Freezing one spin at a time: a lower bound for a C₁₃H₁₃ anion with one hexagon in the Hubbard model

The neutral parent is C₁₃H₁₃, with the SMILES [CH2]C(=C)C=CC1=CC(=C)C=CC1=C. Its 13 carbons, numbered in that order, have one π orbital each, and the 13 bonds are 1–2–3, 4–5–6–7–8–9, 10–11–12–13, 2–4, 6–12 and 8–10. The Hamiltonian is H = −t Σ hᵢⱼ + U Σ nᵢ↑nᵢ↓, where hᵢⱼ = Σσ (c†ᵢσ cⱼσ + h.c.) hops along a bond. Here t = 1 and U = 4, so energies are in units of t.

We bound E₀, the lowest energy of this finite lattice model with 14 π electrons, from below using only 13×13 matrices.

Bounds are rounded outwards (lower ones down, upper ones up), unless marked “about”. Gaps and percentages come from the printed numbers.

The Hückel levels are ±2.2825, ±1.8621, ±1.5168, ±1.2408, ±0.6367, ±0.2777 and 0, so 14 free electrons close a shell below a gap of 0.2777. Minimizing the one-body part and the interaction separately gives about −11.63. From above, the best determinant found, with Sᶻ = 1, gives −2.853 and a matrix-product state of bond dimension 200 gives E₀ ≤ −4.376, a correlation energy of 1.523.

Every multiplet has a state with seven electrons of each spin. Write H = H↑ + H↓, where H↑ has the up spins' one-body terms and half of the interaction. The down electrons don't move in H↑ (a Falicov–Kimball model), so its minimum is found by freezing them on seven atoms, raising those by 2, and filling the lowest seven levels. H↓ has the same minimum. There are 1,716 patterns, in 1,254 symmetry classes, and all were bounded in interval arithmetic in 0.1 s. These are the lowest eight and the highest two. A bond is cut if just one of its ends holds a frozen electron.

frozen on | equivalent patterns | bonds cut | moving electrons there | energy ≥
{2, 5, 7, 8, 9, 10, 12} | 1 | 10 | 1.83 | −2.9418
{2, 5, 6, 7, 9, 10, 12} | 1 | 10 | 1.84 | −2.8995
{2, 5, 7, 9, 10, 11, 12} | 1 | 11 | 1.88 | −2.8435
{2, 4, 5, 6, 8, 11, 13} | 1 | 10 | 1.87 | −2.8332
{2, 5, 6, 8, 11, 12, 13} | 1 | 9 | 1.84 | −2.8200
{2, 5, 6, 7, 8, 11, 13} | 1 | 10 | 1.87 | −2.8097
{2, 4, 5, 7, 9, 10, 12} | 1 | 11 | 1.89 | −2.8085
{2, 4, 6, 8, 11, 12, 13} | 1 | 9 | 1.88 | −2.8004
{1, 2, 3, 8, 9, 12, 13} | 1 | 5 | 2.29 | −1.6070
{1, 2, 3, 7, 8, 9, 13} | 1 | 4 | 2.19 | −1.5930

With {2, 5, 7, 8, 9, 10, 12} frozen, the filled levels are −1.391, −1.072, −0.600, −0.229, −0.138, 0 and 0.488, and the next is 2.040. Before rounding, the filled levels add up to the table's first energy, so E₀ ≥ 2×(−2.9418) = −5.8836. That closes 79% of the distance from −11.63 to the upper bound and leaves 99% of the correlation energy.

Nothing yet makes the frozen and the moving electrons share one density, as the two spins do at Sᶻ = 0 in any multiplet. Adding Σ wᵢ(nᵢ↑ − nᵢ↓) to H↑ and subtracting it from H↓ leaves H unchanged, and keeps the halves mirror images. A moving electron now pays wᵢ and a frozen one −wᵢ. The table gives mean densities per spin and atom for the pattern above, each rounded on its own, and tuned values of w, with w₁ = 0.

equivalent atoms | frozen | moving | trial state | w
1, 3 | 0 | 0.91 | 0.51 | 0
2 | 1 | 0.24 | 0.52 | −0.21
4 | 0 | 0.84 | 0.54 | −0.12
5 | 1 | 0.18 | 0.54 | −0.13
6 | 0 | 0.78 | 0.57 | −0.18
7 | 1 | 0.23 | 0.56 | −0.11
8 | 1 | 0.51 | 0.55 | −0.2
9 | 1 | 0.20 | 0.54 | 0
10 | 1 | 0.23 | 0.53 | −0.13
11 | 0 | 0.82 | 0.53 | −0.13
12 | 1 | 0.24 | 0.55 | −0.19
13 | 0 | 0.90 | 0.55 | −0.02

lowest patterns now | bonds cut | filled levels' sum ≥ | Σw over the pattern | energy ≥
{2, 5, 7, 9, 10, 11, 12} | 11 | −3.5246 | −0.9 | −2.6246
{1, 3, 4, 6, 8, 11, 12} | 11 | −3.4445 | −0.82 | −2.6245
{1, 3, 4, 6, 7, 8, 11} | 10 | −3.3615 | −0.74 | −2.6215
{2, 5, 7, 8, 9, 10, 12} | 10 | −3.5899 | −0.97 | −2.6199
{1, 3, 5, 7, 8, 10, 12} | 10 | −3.3791 | −0.76 | −2.6191
{2, 5, 7, 8, 9, 11, 13} | 10 | −3.4189 | −0.8 | −2.6189

So E₀ ≥ 2×(−2.6246) = −5.2492, and the gap shrinks by 42%, to 57% of the correlation energy. For other U and electron numbers N the same steps give:

U | N | a lowest pattern at w = 0 | bonds cut | E₀ ≥ | with tuned w | E₀ ≤ (determinant)
−4 | 14 | {1, 3, 4, 6, 8, 11, 13} | 13 | −36.479 | −36.268 | −33.996
0.5 | 14 | {2, 5, 7, 8, 9, 10, 12} | 10 | −13.987 | −13.821 | −13.698
2 | 14 | {2, 5, 7, 8, 9, 10, 12} | 10 | −9.989 | −9.549 | −8.309
8 | 14 | {2, 5, 7, 8, 9, 10, 12} | 10 | 0.407 | 1.041 | 3.764
16 | 14 | {2, 5, 7, 8, 9, 10, 12} | 10 | 10.231 | 10.645 | 13.033
4 | 12 | {1, 3, 4, 6, 11, 13} | 10 | −9.884 | −9.250 | −6.853
4 | 16 | {2, 5, 6, 7, 8, 10, 11, 12} | 6 | 0.052 | 1.446 | 3.756